Magnetization steps of spins 1 on a centred cube with capped faces and no cube edges

All 15 sites have spin s = 1. H = Σ J Sᵢ·Sⱼ over 32 bonds:
J = 1 on 1–9, 1–11, 1–13, 1–15, 2–10, 2–11, 2–13, 2–15, 3–9, 3–12, 3–13, 3–15, 4–10, 4–12, 4–13, 4–15, 5–9, 5–11, 5–14, 5–15, 6–10, 6–11, 6–14, 6–15, 7–9, 7–12, 7–14, 7–15, 8–10, 8–12, 8–14, 8–15
Bound the lowest energy E(S) of each total spin. With M the total Sᶻ, which M are provably the ground state's in H − hM?

Bounds on E(S) are rounded outwards (lower ones down, upper ones up). Gaps, steps and percentages come from the printed numbers.

The polarized state has E(15) = 32×1 = 32. A magnon Σ uᵢS⁻ᵢ lowers this by ε if εuᵢ = Σⱼ J sⱼ(uᵢ − uⱼ). Here Σⱼ J sⱼ is 4 on {1…14} and 8 on {15}, which leads to ε(ε − 2)³(ε − 4)⁶(ε − 6)⁴(ε − 10) = 0. The largest ε is 10. With each spin split into 2s spins 1/2, magnons are bosons whose hard cores and SᶻSᶻ repulsion (J > 0) only raise the energy, so E(15 − k) ≥ 32 − 10k, and ε is the saturation field. A mode with this ε has u = 3 on {1…8}, −2 on {9…14} and −12 on {15}.

For S = 13, split H − (96/11)M into solvable pieces and their symmetry images, whose minima add up to a lower bound. S(A) sums the spins on the sites A, and a ⊗ b → c gives the sizes of two spins and of their sum. M′ is a piece's own M:
  (1/11) S₁·S(9,11) − (3/11)M′ is least at 1 ⊗ 2 → 2: (1/11)×(−1) − (3/11)×2 = −7/11 [24 images]
  (2/11) S₁₅·S(1,8) − (6/11)M′ is least at 1 ⊗ 2 → 2: (2/11)×(−1) − (6/11)×2 = −14/11; likewise S₁₅·S(2,7), S₁₅·S(3,6) and S₁₅·S(4,5)
  (1/11) S₁₅·S(1,2,7) − (3/11)M′ is least at 1 ⊗ 3 → 2: (1/11)×(−4) − (3/11)×2 = −10/11 [24 images]
  (9/22) S(1,2)·S(11,13) − (18/11)M′ is least at 2 ⊗ 2 → 3: (9/22)×0 − (18/11)×3 = −54/11 [12 images]
Bonds in several pieces get their full J: 2×9/22 + 2×1/11 = 1 on 1–9; 2/11 + 9×1/11 = 1 on 1–15 (and bonds equivalent by symmetry). The pieces' fields total 3×18/11 + 6/11 + 12×3/11 = 96/11 on 1…8; 4×18/11 + 8×3/11 = 96/11 on 9…14; 4×6/11 + 24×3/11 = 96/11 on 15. The sum is −24×7/11 − 4×14/11 − 24×10/11 − 12×54/11 = −1112/11, so at M = S, E(S) ≥ −1112/11 + (96/11)S.

A moment bound minimizes ⟨H⟩ requiring only ⟨O†O⟩ ≥ 0 for spin polynomials O of a given degree (at degree 3, scalars and vectors on connected sites), and that S² acts as S(S+1) in the moments used. From degree 2 it also uses two facts about a sector's lowest state: ⟨[H, Sᵢ·Sⱼ×Sₖ]⟩ = 0, and ⟨[O, [H, O]]⟩ ≥ 0 for O = Σ c Sᵢ·Sⱼ. At S = 13 the sizes are 9 (<0.1 s), 201 (0.3 s) and 1518 (5 s) moments. Certified bounds on E(S), with the pieces retuned for each S:
S | multiplets | magnons ≥ | pieces ≥ | degree 1 ≥ | degree 2 ≥ | degree 3 ≥ | trial ≤
14 | 14 | 22.000 | 21.913 | −7.555 | 21.911 | 21.999 | 22.000
13 | 105 | 12.000 | 12.363 | −15.267 | 13.060 | 13.229 | 13.236
12 | 545 | 2.000 | 4.000 | −22.387 | 5.480 | 5.745 | 5.777
11 | 2170 | −8.000 | −4.000 | −28.928 | −1.387 | −1.070 | −1.015
10 | 6993 | −18.000 | −11.077 | −34.903 | −7.620 | −7.281 | −7.211
9 | 18,837 | −28.000 | −16.616 | −40.319 | −13.254 | −12.914 | −12.835
8 | 43,290 | −38.000 | −22.154 | −45.181 | −18.306 | −17.983 | −17.899
7 | 85,995 | −48.000 | −27.500 | −49.495 | −22.786 | −22.492 | −22.408
6 | 148,785 | −58.000 | −31.385 | −53.263 | −26.700 | −26.444 | −26.361
5 | 224,796 | −68.000 | −35.077 | −56.488 | −30.052 | −29.838 | −29.758
4 | 295,659 | −78.000 | −38.770 | −59.174 | −32.843 | −32.670 | −32.598
3 | 334,425 | −88.000 | −39.000 | −61.320 | −35.075 | −34.937 | −34.876
2 | 315,420 | −98.000 | −39.000 | −62.929 | −36.745 | −36.634 | −36.590
1 | 227,475 | −108.000 | −39.000 | −64.001 | −37.815 | −37.744 | −37.735
0 | 83,097 | −118.000 | −39.000 | −57.070 | −34.591 | −34.367 | −34.223

Relative to the spectrum's width, about 32 + 37.735 = 69.735, the worst gaps to the trial energies are 120% for magnons (at S = 0), 8.9% for pieces (at S = 4), 42% for degree 1 (at S = 14), 0.60% for degree 2 (at S = 9) and 0.21% for degree 3 (at S = 0).

M = S is lowest wherever its trial energy − hS is below the lower bound − hS′ of every other spin S′. That proves these steps below saturation:
  M = 1 between h = 0 and −36.634 + 37.735 = 1.101
  M = 2 between h = −36.59 + 37.744 = 1.154 and −34.937 + 36.59 = 1.653
  M = 3 between h = −34.876 + 36.634 = 1.758 and −32.67 + 34.876 = 2.206
  M = 4 between h = −32.598 + 34.937 = 2.339 and −29.838 + 32.598 = 2.76
  M = 5 between h = −29.758 + 32.67 = 2.912 and −26.444 + 29.758 = 3.314
  M = 6 between h = −26.361 + 29.838 = 3.477 and −22.492 + 26.361 = 3.869
  M = 7 between h = −22.408 + 26.444 = 4.036 and −17.983 + 22.408 = 4.425
  M = 8 between h = −17.899 + 22.492 = 4.593 and −12.914 + 17.899 = 4.985
  M = 9 between h = −12.835 + 17.983 = 5.148 and −7.281 + 12.835 = 5.554
  M = 10 between h = −7.211 + 12.914 = 5.703 and −1.07 + 7.211 = 6.141
  M = 11 between h = −1.015 + 7.281 = 6.266 and 5.745 + 1.015 = 6.76
  M = 12 between h = 5.777 + 1.07 = 6.847 and 13.229 − 5.777 = 7.452
  M = 13 between h = 13.236 − 5.745 = 7.491 and 22 − 13.236 = 8.764
  M = 14 between h = 22 − 13.229 = 8.771 and 32 − 22 = 10
The widest of these, at 13/15 of the full M, spans 13% of the saturation field. With the upper and lower bounds swapped, the same test shows that S = 0 is never lowest at any h ≥ 0. The graph is bipartite, so Lieb–Mattis gives S = 1 at h = 0 without any numerics.